How densely can fermions fill a Landau level with some angular momenta forbidden?

Spinless fermions occupy one Landau level of the infinite plane, with magnetic length 1, and m is a pair's relative angular momentum. We bound the greatest filling ν, in particles per flux quantum, at which (a) no pair has m = 3 or 5; (b) no pair has m = 1, 7 or 9.

Ceilings on ν are rounded up, and ratios come from the printed numbers.

The guiding centres Rⱼ have a structure factor s = ⟨|Σⱼ exp(ik·Rⱼ)|²⟩/N ≥ 0, averaged over angles and without the mean density's peak. Write x = k² and [f] = ∫s f exp(−x/2) dx. A particle has on average aₘ = 2ν − 2(−1)ᵐ + [Lₘ] ≥ 0 partners of relative angular momentum m, with Laguerre's Lₘ(x). The statistics make aₘ = 0 for even m. A nonnegative function has a nonnegative moment, and adding amplitudes until only ν is left caps ν. Interval arithmetic proves each inequality for all x ≥ 0.

Those are the pair constraints. For three-fermion operators O, ⟨O†O + OO†⟩ ≥ 0 gives matrix conditions on the same unknowns. T2 is for a pair with odd m and a hole with angular momentum j about it, up to some m + j. Its diagonal is aₘ/4 + [ψ] ≥ 1, where ψ = 2(i!/(i + l)!) xˡ Lᵢ⁽ˡ⁾(x)² exp(−x/2), i = min(m, j) and l = |m − j|.

(a) a₃ = a₅ = 0. Laughlin's Π(zᵢ − zⱼ)⁷ reaches ν = 1/7. Use T2 for m = 3 and j = 0, with ψ = (1/3)x³ exp(−x/2). The optimum with pair constraints alone violates it, with a₃/4 + [ψ] = 0.608.
W = 0.428L₀ + 0.176L₂ + 0.176L₃ + 0.127L₄ + 0.064L₅ + 0.029L₆ − 0.252ψ = 1 − 1.882x + 2.541x²/2 − 1.904x³/6 + 0.882x⁴/24 − 0.238x⁵/120 + 0.029x⁶/720 − 0.252ψ ≥ 0

x | 0.5 | 1 | 1.4 | 2 | 4 | 7.1 | 10 | 15.8
W | 0.331 | 0.055 | 0.001 | 0.059 | 0.305 | 0.007 | 0.775 | 0.633

So 0 ≤ [W] + 0.252(a₃/4 + [ψ] − 1) = 0.788 − 2ν, and ν ≤ 0.3940.

(b) a₁ = a₇ = a₉ = 0. Laughlin's Π(zᵢ − zⱼ)¹¹ reaches ν = 1/11.
W = 0.573L₀ + 0.276L₁ + 0.157L₂ + 0.035L₄ − 0.022L₆ − 0.015L₇ − 0.004L₈ − 0.001L₉ = 0.999 − 0.452x − 0.426x²/2 + 1.133x³/6 − 1.226x⁴/24 + 0.797x⁵/120 − 0.323x⁶/720 + 0.083x⁷/5040 − 0.013x⁸/40320 + 0.001x⁹/362880 ≥ 0

x | 0.5 | 1 | 2 | 3.4 | 5.5 | 7 | 10 | 15
W | 0.740 | 0.478 | 0.122 | 0.001 | 0.001 | 0.179 | 3.931 | 24.43

So 0 ≤ [W] = 0.958 − 1.998ν, and ν ≤ 0.4795.

Optimized ceilings on ν follow, first from the pair constraints up to a given m, and last with one group of them left out.

Constraints | (a) | (b) | Time
m ≤ 5 | 0.5734 | – | 0.01 s
m ≤ 7 | 0.4278 | – | 0.02 s
m ≤ 9 | – | 0.4777 | 0.03 s
m ≤ 11 | 0.4191 | 0.4716 | 0.03 s
m ≤ 15 | 0.4177 | 0.4707 | 0.05 s
m ≤ 19 | 0.4176 | 0.4678 | 0.06 s
pairs and T2 to 4 | 0.3458 | 0.4334 | 0.07 s
pairs and T2 to 10 | 0.3118 | 0.3841 | 0.2 s
pairs and T2 to 16 | 0.3108 | 0.3493 | 0.7 s
m ≤ 19 without aₘ ≥ 0 | 0.4241 | 0.4707 | –

So the greatest filling lies (a) between 1/7 and 0.3108, a ratio of 2.18; (b) between 1/11 and 0.3493, a ratio of 3.84. With pair constraints alone, the relaxations' optima begin with these uncertified amplitudes, where 0 means under 0.0005:

m | 1 | 3 | 5 | 7 | 9 | 11
(a) aₘ | 2.02 | 0 | 0 | 4.34 | 0 | 2.35
(b) aₘ | 0 | 4.21 | 2.23 | 0 | 0 | 3.15